The 0–0 Franck–Condon factor for ¹¹B³²S → ¹¹B³²S⁺

In the photoionization of ¹¹B³²S, each electronic state has a vibrational Hamiltonian H = −B d²/dρ² + V on ρ = r/rₑ > 0, where r is the bond length and z = 1 − 1/ρ. In cm⁻¹, for the reduced mass 8.1894 u, without rotation or electron spin:

¹¹B³²S (²Σ⁺): rₑ = 1.621 Å, B = 0.7834, V = 443000z² − 347000z³ − 738000z⁴ − 429000z⁵ + 11000000z⁶, fitted to CCSD(T)/def2-TZVPP energies from 1.40 to 1.94 Å.
¹¹B³²S⁺ (³Π): rₑ = 1.716 Å, B = 0.6991, V = 331100z² − 372000z³ − 876000z⁴ − 1149000z⁵ + 12000000z⁶, fitted to CCSD(T)/def2-TZVPP energies from 1.49 to 2.10 Å.

Outside those ranges each V is only made to keep a single well. These rounded numbers define the problem. Use energy bounds to enclose q, the squared overlap in r of the two exact ground states. All claims are about this model, not about experiment.

Bounds, including any figure marked "at least", are rounded outwards (lower ones down, upper ones up), with Eckart's ε − L and α rounded up, and β − L down. Percentages, ratios and ⟨V⟩ (as ε less the kinetic energy) come from the printed numbers, but ε − L for several functions does not.

If a trial state has energy ε, and L ≤ E₀ and ε < β ≤ E₁, then Eckart's inequality limits its angle α from the ground state: sin²α ≤ (ε − L)/(β − L), in radians. A better L is Temple's, ε − σ²/(β − ε), where σ² is the energy variance. Kratzer's potential D(z − η)² supplies a first L, and β, through its levels D(1 − η)²(1 − g/n²), with g = D/B and n = v + ½ + √(g + ¼).

For ¹¹B³²S, V ≥ 345400z² (g = 440900) gives L = 519.7, and V ≥ 347000(z − 0.0008)² − 2 gives β = 1554. The state ρ^749.6 exp(−748ρ) has kinetic energy 0.7834·748²/1498.2 = 292.561 and ⟨V⟩ ≈ 294.642, so ε ≤ 587.203. Then sin²α ≤ 67.6/1034, and α ≤ 0.259. Its energy variance is 216.6, so Temple's bound is L = 586.978, which gives sin²α ≤ 0.225/967.0 and α ≤ 0.0153. On a grid, uncertified, α = 0.0042.

For ¹¹B³²S⁺, V ≥ 207100(z − 0.0005)² − 0.14 (g = 296240) gives L = 379.6, and V ≥ 208000(z − 0.002)² − 3 gives β = 1131.9. The state ρ^683.85 exp(−682ρ) has kinetic energy 0.6991·682²/1366.7 = 237.922 and ⟨V⟩ ≈ 240.617, so ε ≤ 478.539. Then sin²α ≤ 99.0/752.3, and α ≤ 0.372. Its energy variance is 337.7, so Temple's bound is L = 478.021, which gives sin²α ≤ 0.518/653.8 and α ≤ 0.0282. On a grid, uncertified, α = 0.0066.

In r the trial states decay as exp(−461.44355r) and exp(−397.43590r), and peak at 1.6245 and 1.7207 Å. With I(n, k) = Γ(n)/kⁿ their overlap is

I(1434.45, 858.87945)/√(I(1500.2, 922.8871)·I(1368.7, 794.8718)) ≈ 0.55248 ≈ cos 0.98546.

Angles between states obey the triangle inequality, so with Temple's bounds the exact states are 0.98546 ± 0.0435 apart, and 0.265 ≤ q ≤ 0.346. The table's later rows mix in neighbouring powers of ρ, equally on both sides, and θ is the angle between the two trial states.

functions | L from | ε − L of ¹¹B³²S | α of ¹¹B³²S | ε − L of ¹¹B³²S⁺ | α of ¹¹B³²S⁺ | θ | q | width/0.304972 | time
1 | Kratzer | 67.6 | 0.259 | 99.0 | 0.372 | 0.9855 | [0.00, 0.88] | 289% | –
1 | Temple | 0.225 | 0.0153 | 0.518 | 0.0282 | 0.98546 | [0.265, 0.346] | 27% | 6 ms
3 | Temple | 0.223 | 0.0152 | 0.514 | 0.0281 | 0.98602 | [0.265, 0.346] | 27% | 7 ms
5 | Temple | 4.57×10⁻⁵ | 0.000218 | 0.000417 | 0.000799 | 0.985772 | [0.3040, 0.3059] | 0.62% | 10 ms
7 | Temple | 6.12×10⁻⁶ | 7.96×10⁻⁵ | 5.03×10⁻⁵ | 0.000278 | 0.9857675 | [0.30462, 0.30529] | 0.22% | 20 ms
9 | Temple | 4.39×10⁻⁹ | 2.14×10⁻⁶ | 2.64×10⁻⁷ | 2.02×10⁻⁵ | 0.98576689 | [0.304930, 0.304972] | 0.014% | 20 ms

Three functions gain almost nothing over one. From 1 to 9 functions the sum of Temple's two gaps shrinks 2800000-fold, but that of the angles, which go as their square roots, only 1900-fold. In the last row ¹¹B³²S⁺ contributes 90% of the total. Harmonic states exp(−a(r − rₑ)²/2), with a₁ = 286.183 and a₂ = 233.709 Å⁻² and centres 0.095 Å apart, would give q = [2√(a₁a₂)/(a₁ + a₂)]·exp(−0.095²a₁a₂/(a₁ + a₂)) ≈ 0.31156, too high by at least 0.0065. In the Franck–Condon approximation, at least 69.5% of the transitions leave ¹¹B³²S⁺ vibrationally excited. The nine functions put the zero-point energies in [587.14085, 587.14086] and [478.41904, 478.41905], so it changes by an amount in [−108.7219, −108.7218] cm⁻¹.

Gaps and ratios use the printed bounds unless stated. Intermediate decimals and uncertified values are each rounded from full precision.